A massless particle in a sum of two powers: local-energy bounds for a nonlocal operator

In the continuum in three dimensions (ħ = c = 1), H = |p| + V(r), where |p| = √(−∇²) and V = r² + 0.2r^(3/2). Bound the lowest level E for ℓ = 0, ℓ = 1 and ℓ = 3. Gaps are relative to the kinetic energy.

Bounds are rounded outwards (lower ones down, upper ones up). Gaps come from the printed numbers.

Dividing out r^ℓ turns each sector into the radial problem in D = 3 + 2ℓ dimensions. The kernel of |p| is negative off the diagonal, so Barta's inequality survives: E ≥ inf L, with L = V + (|p|ψ)/ψ, for any positive ψ. Take ψ = z^h Q(z), with z = a²/(a² + r²), h = (D + 1)/2 and a polynomial Q. Since z^h is the Poisson kernel, |p| acts on it by a derivative in a, and further derivatives give |p|z^(h+j) = z^h Tⱼ(z)/a, with T₀ = 2hz − 1 and Tⱼ₊₁ = Tⱼ + [Tⱼ/2 − (1 − z)(hTⱼ + zTⱼ′)]/(h + j). For each number of terms, a is chosen anew and linear programs choose Q, which is rounded to integers, and interval arithmetic proves each infimum. The tables show L at a few radii, the Ritz upper bound from the same functions, and the gap between the two bounds.

For ℓ = 0, D = 3, and the recursion starts with T₀ = −1 + 4z, T₁ = −1/4 − 2z + 6z², T₂ = −1/8 − z/2 − 3z² + 8z³ and T₃ = −5/64 − z/4 − 3z²/4 − 4z³ + 10z⁴.
- a = 1.2 and Q = 1 give L = V + (−5 + 20z)/6 ≥ 2.25, tightest at r ≈ 0.77. This ψ has ⟨|p|⟩ = 5/4 and ⟨V⟩ ≈ 1.6724.
- a = 1.5 and Q = 1 + 3141z give L = V + (−3145 − 25112z + 75384z²)/(6Q) ≥ 2.34, tightest at r ≈ 0.79.
- a = 2 and Q = 16 − 75z + 101z² give L = V + (−79 + 1308z − 6024z² + 6464z³)/(16Q) ≥ 2.47, tightest at r ≈ 0.80.
- a = 1.5 and Q = 135 − 1236z + 4100z² − 3752z³ + 1178z⁴ − 16z⁵ give L ≥ 2.4848, tightest at r ≈ 0, 0.49 and 1.1.
- With four terms the search removed under 15% of the error, so no bound is listed.
terms | L(0.15) | L(0.4) | L(0.8) | L(2) | L(4) | lower | upper | gap | lower bound's time
1 | 2.48 | 2.38 | 2.26 | 4.61 | 17.04 | 2.25 | 2.923 | 41% | 9 ms
2 | 2.49 | 2.43 | 2.35 | 4.21 | 15.41 | 2.34 | 2.513 | 11% | 0.1 s
3 | 2.488 | 2.484 | 2.471 | 2.516 | 17.52 | 2.47 | 2.5022 | 2.0% | 0.2 s
6 | 2.4879 | 2.4854 | 2.4862 | 2.4930 | 16.15 | 2.4848 | 2.48807 | 0.20% | 0.4 s
With up to eight terms Ritz reaches 2.48805, which leaves a gap of 0.20% of the kinetic energy, itself about 1.63.

For ℓ = 1, D = 5, and the recursion starts with T₀ = −1 + 6z, T₁ = −1/6 − 2z + 8z², T₂ = −1/16 − 3z/8 − 3z² + 10z³ and T₃ = −1/32 − 3z/20 − 3z²/5 − 4z³ + 12z⁴.
- a = 1.2 and Q = 1 give L = V + (−5 + 30z)/6 ≥ 3.31, tightest at r ≈ 1.0. This ψ has ⟨|p|⟩ = 25/12 and ⟨V⟩ ≈ 1.6840.
- a = 1.5 and Q = 1 + 3563z give L = V + (−3569 − 42720z + 171024z²)/(9Q) ≥ 3.39, tightest at r ≈ 1.0.
- a = 2 and Q = 11 − 55z + 76z² give L = V + (−79 + 1770z − 8016z² + 9120z³)/(24Q) ≥ 3.533, tightest at r ≈ 1.0.
- a = 2 and Q = 15 − 71z + 102z² − 25z³ give L = V + (−841 + 18960z − 82464z² + 107520z³ − 28800z⁴)/(192Q) ≥ 3.541, tightest at r ≈ 0.92.
- a = 1.5 and Q = 364 − 3434z + 11798z² − 15115z³ + 8722z⁴ − 1922z⁵ give L ≥ 3.5598, tightest at r ≈ 0.63 and 1.1.
terms | L(0.2) | L(0.6) | L(1.2) | L(2.5) | L(6) | lower | upper | gap | lower bound's time
1 | 4.09 | 3.62 | 3.37 | 7.14 | 38.30 | 3.31 | 3.768 | 20% | 9 ms
2 | 3.85 | 3.59 | 3.44 | 6.70 | 36.04 | 3.39 | 3.581 | 8.2% | 0.1 s
3 | 3.637 | 3.582 | 3.542 | 4.526 | 39.12 | 3.533 | 3.5752 | 1.8% | 0.2 s
4 | 3.570 | 3.553 | 3.552 | 5.959 | 39.14 | 3.541 | 3.5652 | 1.0% | 0.3 s
6 | 3.5647 | 3.5599 | 3.5600 | 4.277 | 39.00 | 3.5598 | 3.56353 | 0.16% | 0.5 s
With up to eight terms Ritz reaches 3.56343, which leaves a gap of 0.16% of the kinetic energy, itself about 2.34.

For ℓ = 3, D = 9, and the recursion starts with T₀ = −1 + 10z, T₁ = −1/10 − 2z + 12z², T₂ = −1/40 − z/4 − 3z² + 14z³ and T₃ = −1/112 − z/14 − 3z²/7 − 4z³ + 16z⁴.
- a = 1.5 and Q = 1 give L = V + (−2 + 20z)/3 ≥ 5.1, tightest at r ≈ 1.2. This ψ has ⟨|p|⟩ = 3 and ⟨V⟩ ≈ 2.6025.
- a = 2 and Q = 3 − 18z + 29z² give L = V + (−77 + 2350z − 12120z² + 16240z³)/(80Q) ≥ 5.266, tightest at r ≈ 1.3.
- a = 2 and Q = 15 − 80z + 133z² − 54z³ give L = V + (−1378 + 39285z − 187020z² + 290920z³ − 120960z⁴)/(280Q) ≥ 5.312, tightest at r ≈ 1.1 and 2.0.
- With two terms the search removed under 15% of the error, so no bound is listed.
terms | L(0.25) | L(0.8) | L(1.5) | L(3) | L(8) | lower | upper | gap | lower bound's time
1 | 5.91 | 5.31 | 5.28 | 10.71 | 68.09 | 5.1 | 5.603 | 14% | 10 ms
3 | 5.678 | 5.413 | 5.297 | 8.331 | 68.66 | 5.266 | 5.3357 | 2.0% | 0.2 s
4 | 5.332 | 5.326 | 5.330 | 11.042 | 68.64 | 5.312 | 5.3349 | 0.65% | 0.4 s
With up to eight terms Ritz reaches 5.3309, which leaves a gap of 0.54% of the kinetic energy, itself about 3.51.

The step from ℓ = 0 to ℓ = 1 is between 1.0717 and 1.0787.